Is HCuF⁻ linear or bent?

Let ρ be the departure of the H–Cu–F angle of HCuF⁻ from 180°, in radians, and model the bend as motion in a whole plane with radius ρ. In cm⁻¹,

H = −7.97∇² + V, V = 7216ρ² − 1033ρ⁴ + 255ρ⁶.

V was fitted to CCSD(T)/def2-TZVPPD energies along a relaxed scan, cut at ρ = 0.6 to suit the fit (rms error 0.6 cm⁻¹), and K = 7.97 comes from the mass-weighted length of that path's inner part; the rounded numbers define H. Its levels E(n, ℓ) have n radial nodes and angular momentum ℓ. Bound γ = 1 − 4[E(0,1) − E(0,0)]/[E(1,0) − E(0,0)], which is −1 for a harmonic linear molecule and +1 for a rigidly bent one. All claims are about this model, not about experiment.

Bounds, including derived ones, are rounded outwards (lower ones down, upper ones up). Slacks come from the printed numbers.

V is lowest at 180°, with harmonic quantum 2√(7.97·7216) = 479.6. Put t = ρ². The uncertainty relation in sector ℓ is ⟨−∇²⟩⟨t⟩ ≥ (ℓ + 1)², so a line under V(t) gives a bound. V exceeds its tangent at t = b by (−1033 + 510b + 255t)(t − b)², which is nonnegative only for b ≥ 2.02. For ℓ = 0, b = 2.0255 gives −0.02 + 2√(7.97·6169.8444), so E(0,0) ≥ 443. For ℓ = 1, b = 2.026 gives −1.07 + 4√(7.97·6170.3611), so E(0,1) ≥ 885. For ℓ = 2, b = 2.026 gives −1.07 + 6√(7.97·6170.3611), so E(0,2) ≥ 1329.

From above, the radial function ρ^p exp(−kt) has ⟨tʲ⟩ = (p + 1)…(p + j)/(2k)ʲ and kinetic energy 2Kk(1 + ℓ²/p), or 2Kk at ℓ = 0. For ℓ = 0, p = 0 and k = 14.9 give kinetic energy 237.50600 and ⟨V⟩ = 242.14765 − 2.32647 + 0.05782, so E(0,0) ≤ 477.3850. For ℓ = 1, p = 1 and k = 14.8 give kinetic energy 471.8240 and ⟨V⟩ = 487.5676 − 7.0741 + 0.2360, so E(0,1) ≤ 952.554. For ℓ = 2, p = 2 and k = 14.8 give kinetic energy 707.7360 and ⟨V⟩ = 731.3514 − 14.1481 + 0.5900, so E(0,2) ≤ 1425.530.

Barta's bound, the least local energy Hψ/ψ of a nodeless radial function, can follow the shape of V. The function exp(−12.719t)(1 + 0.563t)^(−4) has local energy

(477.275 + 527.281t + 385.395t² − 255.621t³ − 40.299t⁴ + 80.8271t⁵)/(1 + 0.563t)²,

which dips to 477.166 at t = 0.022 and 477.555 at t = 1.2. The table gives its minimum, checked by Sturm's theorem, and each bound's slack, which is its distance to the opposite bound in the last row of the final table, relative to the zero-point energy 477.4.

ℓ | Barta's function | bound | slack | slack of the tangent | slack from above
0 | exp(−12.719t)(1 + 0.563t)^(−4) | 477.16 | 0.047% | 7.2% | 0.00052%
1 | ρ exp(−9.94607t)(1 + 0.208t)^(−24) | 952.451 | 0.019% | 14% | 0.0022%
2 | ρ² exp(−11.113t)(1 + 0.292t)^(−13) | 1425.36 | 0.032% | 20% | 0.0037%

E(1,0) has a node, so Barta's bound does not reach it. Write V = −2507.76 + 7214.65ρ² + (344 + 255ρ²)(ρ² − 2.7)², and replace the square of R = ρ² − 2.7 by RPR ≤ R², where P projects on N states of the oscillator in front (and likewise for ρR, with ρ times those states), as Bazley and Fox do. That lowers every level and leaves a finite matrix. With Ritz values from above, in N + 2 states:

N | E(0,0) | E(0,1) | E(0,2) | E(1,0) | γ | time
1 | [−1014, 478] | [−537, 953] | [−60, 1426] | [−110, 1424] | no bound | 10 ms
2 | [−7, 478] | [467, 953] | [942, 1426] | [477, 1424] | no bound | 10 ms
3 | [477.38248, 477.38251] | [952.54342, 952.54349] | [1425.5121, 1425.5123] | [993, 1424] | [−2.7, −1.0] | 10 ms
4 | [477.38250, 477.38251] | [952.54348, 952.54349] | [1425.5122, 1425.5123] | [1423.3350, 1423.3353] | [−1.00924, −1.00923] | 10 ms

So in this model HCuF⁻ is close to the linear limit. E(1,0) − E(0,2), which is zero for an oscillator, lies in [−2.1773, −2.1769].

Gaps and ratios use the printed bounds unless stated. Intermediate decimals and uncertified values are each rounded from full precision. The verdict uses the row N = 4.